An electron in a layer with an electric field, a magnetic field and a Neumann wall: local-energy bounds

In effective atomic units, H = −½ d²/dz² − 0.005z + 0.00125(z − 5)² acts in the 1D continuum region 0 < z < 10, with ∂ψ/∂z = 0 at z = 0 and ψ = 0 at z = 10. The electric force is 0.005, towards the right wall. A magnetic field B = 0.05 lies in the plane of the walls, and the momentum along them centres its parabola at z = 5. Bound E, the lowest level, from both sides.

Bounds, including intermediate ones, are rounded outwards (lower ones down, upper ones up). Gaps and shortfalls come from the printed numbers.

Since 0.03125 − 0.0175z + 0.00125z² ≥ −0.03, and the lowest level without it is at least 0.01233, E ≥ −0.01767.

Put z = 10x and write ψ = f(x). On 0 < x < 1,
  Hf = [−4f″ + (25 − 140x + 100x²)f]/800.
The boundary conditions are f′(0) = 0 and f(1) = 0. If f > 0 inside, E lies between the extremes of the local energy e = Hf/f (Barta). For e to stay finite, f needs f″(1) = 0.

For f = a₀ + a₁x + a₂x² + a₃x³ that means a₁ = 0, a₀ + a₁ + a₂ + a₃ = 0 and a₂ + 3a₃ = 0, so f = 2 − 3x² + x³ = (1 − x)(2 + 2x − x²). Then e = (74 − 230x − 105x² + 340x³ − 100x⁴)/(1600 + 1600x − 800x²), which is least near x = 0.71 and greatest at x = 0, so −0.0197 ≤ E ≤ 0.04625.

Degree 4 allows:
  f = (1 − x)(1 + x + 4x² − 3x³) = 1 + 3x² − 7x³ + 3x⁴,
  f′ = 6x − 21x² + 12x³,
  f″ = 6 − 42x + 36x²,
  800·Hf = 1 + 28x + 31x² − 595x³ + 1355x⁴ − 1120x⁵ + 300x⁶,
  e = (1 + 29x + 60x² − 535x³ + 820x⁴ − 300x⁵)/(800 + 800x + 3200x² − 2400x³).
Expand both polynomials in x^j(1 − x)^(5 − j):
j | numerator | denominator | ratio
0 | 1 | 800 | 0.0013
1 | 34 | 4800 | 0.0071
2 | 186 | 14400 | 0.0129
3 | −171 | 20000 | −0.0086
4 | 51 | 12000 | 0.0043
5 | 75 | 2400 | 0.0313
The denominators are positive, so f has no other zero and e is a weighted mean of the ratios. Rows 3 and 5 prove −0.0086 ≤ E ≤ 0.0313. Subdivision sharpens that to 0.0012 ≤ E ≤ 0.0313, with e least at x = 0.

Degree 8 does better:
  f = (1 − x)(5 + 5x + 18x² − 11x³ + 7x⁴ − 32x⁵ + 30x⁶ − 8x⁷) = 5 + 13x² − 29x³ + 18x⁴ − 39x⁵ + 62x⁶ − 38x⁷ + 8x⁸,
  f′ = 26x − 87x² + 72x³ − 195x⁴ + 372x⁵ − 266x⁶ + 64x⁷,
  f″ = 26 − 174x + 216x² − 780x³ + 1860x⁴ − 1596x⁵ + 448x⁶,
  800·Hf = 21 − 4x − 39x² + 575x³ − 1630x⁴ − 11x⁵ + 7018x⁶ − 13530x⁷ + 11720x⁸ − 4920x⁹ + 800x¹⁰,
  e = (21 + 17x − 22x² + 553x³ − 1077x⁴ − 1088x⁵ + 5930x⁶ − 7600x⁷ + 4120x⁸ − 800x⁹)/(4000 + 4000x + 14400x² − 8800x³ + 5600x⁴ − 25600x⁵ + 24000x⁶ − 6400x⁷).
Expand both polynomials in x^j(1 − x)^(9 − j):
j | numerator | denominator | ratio
0 | 21 | 4000 | 0.00525
1 | 206 | 40000 | 0.00515
2 | 870 | 190400 | 0.00457
3 | 2639 | 540000 | 0.00489
4 | 5377 | 983200 | 0.00547
5 | 4888 | 1158400 | 0.00422
6 | 3814 | 865600 | 0.00441
7 | 1957 | 394400 | 0.00496
8 | 462 | 100800 | 0.00458
9 | 54 | 11200 | 0.00482
Rows 5 and 4, rounded outwards, prove 0.00421 ≤ E ≤ 0.00547. Subdivision sharpens that to 0.00464 ≤ E ≤ 0.00525, with e least near x = 0.66.

The next level is Δ ≈ 0.0947 higher. Polynomials fitted to flatten e about a numerical solution's energy, checked exactly, give:
degree | lower | upper | gap/Δ | seconds
5 | −0.001 | 0.010 | 0.12 | 0.008
7 | 0.0043 | 0.0054 | 0.012 | 0.01
9 | 0.004833 | 0.004878 | 4.8e-4 | 0.01
11 | 0.0048544 | 0.0048565 | 2.2e-5 | 0.02
14 | 0.0048554592 | 0.0048554687 | 1.0e-7 | 0.03

At E ≈ 0.004855 the eigenfunction's series begins 1 + 2.64x² − 5.83x³ + 3.24x⁴ − 6.16x⁵, and f/5 begins 1 + 2.6x² − 5.8x³ + 3.6x⁴ − 7.8x⁵. The printed f of degree 8 has ⟨z⟩ ≈ 3.705, against 3.712 for the eigenfunction (both uncertified). Its bounds are 0.0064 Δ apart, while its mean energy is only 2.5e-6 Δ above E (from unrounded values). The comparison bound falls short of the best upper bound by 0.24 Δ (potential's minimum).

The lowest level of H + gz is concave in g, with slope ⟨z⟩. Local-energy bounds put it above 0.00522617 at g = 0.0001, above 0.00448375 at g = −0.0001 and below 0.00485547 at g = 0. The two chords give 3.707 ≤ ⟨z⟩ ≤ 3.718.